The low levels of an electron and 6 charges in a centred square pyramid

Centre 1 (charge 6) is at (0,0,0); centres 2–5 (charge −0.25) are at height z = 0, 3 from the z axis, at azimuths 0°, 90°, 180° and 270°; centre 6 (charge −0.25) is at (0,0,3). They are held fixed. An electron in ℝ³, at distances r₁, …, r₆ from them, has H = −½Δ − 6/r₁ + 0.25/r₂ + … + 0.25/r₆ in atomic units. Which levels lie below −1.125, and in what order?

Bounds are rounded outwards (lower ones down, upper ones up). Gaps come from the printed bounds.

The point group C₄v makes the sites within {2–5} equivalent. Its 5 symmetry sectors are named here by a function that belongs to each, about the centroid, (s) being the invariant one and φ the azimuth; (x,y) is 2-fold. The second level of (s) is called 2(s). One s orbital on each of the 6 sites spans 3×(s), (x,y) and (x²−y²), and the 18 p orbitals span 4×(s), 5×(x,y), (xy), 2×(x²−y²) and (sin 4φ).

Charge 6 alone has shells at −18, −9/2 and −2, and the others add 0.417 at its site. First-order perturbation theory within each shell is uncertified, and its states, described in brackets, needn't resemble the true ones. Matched to each sector's levels by rank, it puts 1(s) (1s) near −17.58, 2(s) (mostly 2p) near −4.099, 1(x,y) (2p) near −4.082, 3(s) (mostly 2s) near −4.071, 4(s) (mostly 3p) near −1.648, 2(x,y) (mostly 3d) near −1.606, 1(xy) (3d) near −1.588, 5(s) (mostly 3s) near −1.573, 3(x,y) (mostly 3p) near −1.572, 1(x²−y²) (3d) near −1.562 and 6(s) (an n = 3 hybrid) near −1.558.

By Birman–Schwinger, the levels below −(1.5)²/2 are as many as the eigenvalues above 1.5 of Σ ZᵢPᵢₙ/n, where Zᵢ is site i's charge and Pᵢₙ projects on its shell n of Sturmians (hydrogen orbitals with exponent 1.5) in the inner product of −½Δ + 1.125. Past shell N, 0 ≤ 1/n ≤ 1/(N+1). The count is largest with 1/(N+1) for the charge 6 and 0 for the negative ones, and smallest the other way round. The larger count is finite once 6/(N+1) < 1.5, from N = 4 on. Interval arithmetic gives these numbers of levels in each sector, and of states in all:
N | (s) | (x,y) | (xy) | (x²−y²) | others | states | time
2 | ≥3 | ≥1 | ≥0 | ≥0 | ≥0 | ≥5 | 20 ms
3 | ≥6 | ≥3 | ≥1 | ≥1 | ≥0 | ≥14 | 30 ms
4 | 6 | 3 | 1 | 1 | 0 | 14 | 60 ms
So exactly 14 states, not counting spin, lie below −1.125.

Moving the exponent from 1.5 until a count changes encloses each level E.
level | N=4 (0.4 s) | N=6 (0.5 s) | N=10 (6.4 s) | functions | last gap/(−E)
1(s) | [−18.1, −16.5] | [−18.0, −16.9] | [−17.95, −17.31] | 378 | 4%
2(s) | [−4.49, −3.77] | [−4.40, −3.94] | [−4.20, −4.04] | 378 | 4%
3(s) | [−4.42, −3.74] | [−4.20, −3.87] | [−4.15, −3.97] | 378 | 5%
4(s) | [−1.92, −1.49] | [−1.78, −1.57] | [−1.698, −1.618] | 378 | 5%
5(s) | [−1.82, −1.42] | [−1.7, −1.5] | [−1.608, −1.547] | 378 | 4%
6(s) | [−1.75, −1.39] | [−1.65, −1.46] | [−1.602, −1.516] | 378 | 6%
1(x,y) | [−4.47, −3.76] | [−4.39, −3.93] | [−4.19, −4.04] | 575 | 4%
2(x,y) | [−1.90, −1.47] | [−1.77, −1.55] | [−1.656, −1.595] | 575 | 4%
3(x,y) | [−1.77, −1.40] | [−1.68, −1.48] | [−1.623, −1.540] | 575 | 5%
1(xy) | [−1.87, −1.46] | [−1.75, −1.54] | [−1.624, −1.579] | 257 | 3%
1(x²−y²) | [−1.86, −1.43] | [−1.74, −1.51] | [−1.602, −1.554] | 312 | 3%
Of 37 pairs of levels in different sectors, these columns order 18, 18 and 19. N = 10 proves 1(s) < (2(s), 1(x,y), 3(s), not fully ordered) < (4(s), 2(x,y), 1(xy), 3(x,y), 5(s), 6(s), 1(x²−y²), not fully ordered).

The counts are also what Lehmann's method needs. If (H−λ)(H+1.125) is negative on the span of m independent trial functions of a sector, the top m of its counted levels lie above λ. With Ritz's upper bounds, even-tempered s, p, d and f Gaussians of that symmetry give
1(s) in [−17.58411, −17.58330], 2(s) in [−4.09948, −4.09891], 3(s) in [−4.07150, −4.07088], 4(s) in [−1.6514, −1.6497], 5(s) in [−1.5781, −1.5757] and 6(s) in [−1.5630, −1.5607] (231 functions, 33 s);
1(x,y) in [−4.08219, −4.08180], 2(x,y) in [−1.6104, −1.6083] and 3(x,y) in [−1.5752, −1.5734] (216 functions, 62 s);
1(xy) in [−1.5910, −1.5885] (71 functions, 14 s);
1(x²−y²) in [−1.5656, −1.5637] (133 functions, 24 s).
Taking the better of each pair of bounds, 1(s) < 2(s) < 1(x,y) < 3(s) < 4(s) < 2(x,y) < 1(xy) < 5(s) < 3(x,y) < 1(x²−y²) < 6(s).

The first excitation, to 2(s), costs between 13.4 and 13.5. Among the pairs of levels in different sectors that the first-order estimate orders, these bounds confirm 37 and reverse none.

With all lengths times 1.5, N = 10 gives 1(s) in [−18.00, −17.32], 2(s) in [−4.40, −4.14], 1(x,y) in [−4.40, −4.13], 3(s) in [−4.28, −4.09], 4(s) in [−1.82, −1.70], 2(x,y) in [−1.81, −1.70], 1(xy) in [−1.80, −1.69], 5(s) in [−1.79, −1.67], 3(x,y) in [−1.78, −1.65], 1(x²−y²) in [−1.80, −1.69] and 6(s) in [−1.76, −1.64]. These enclosures don't show that any pair changes order.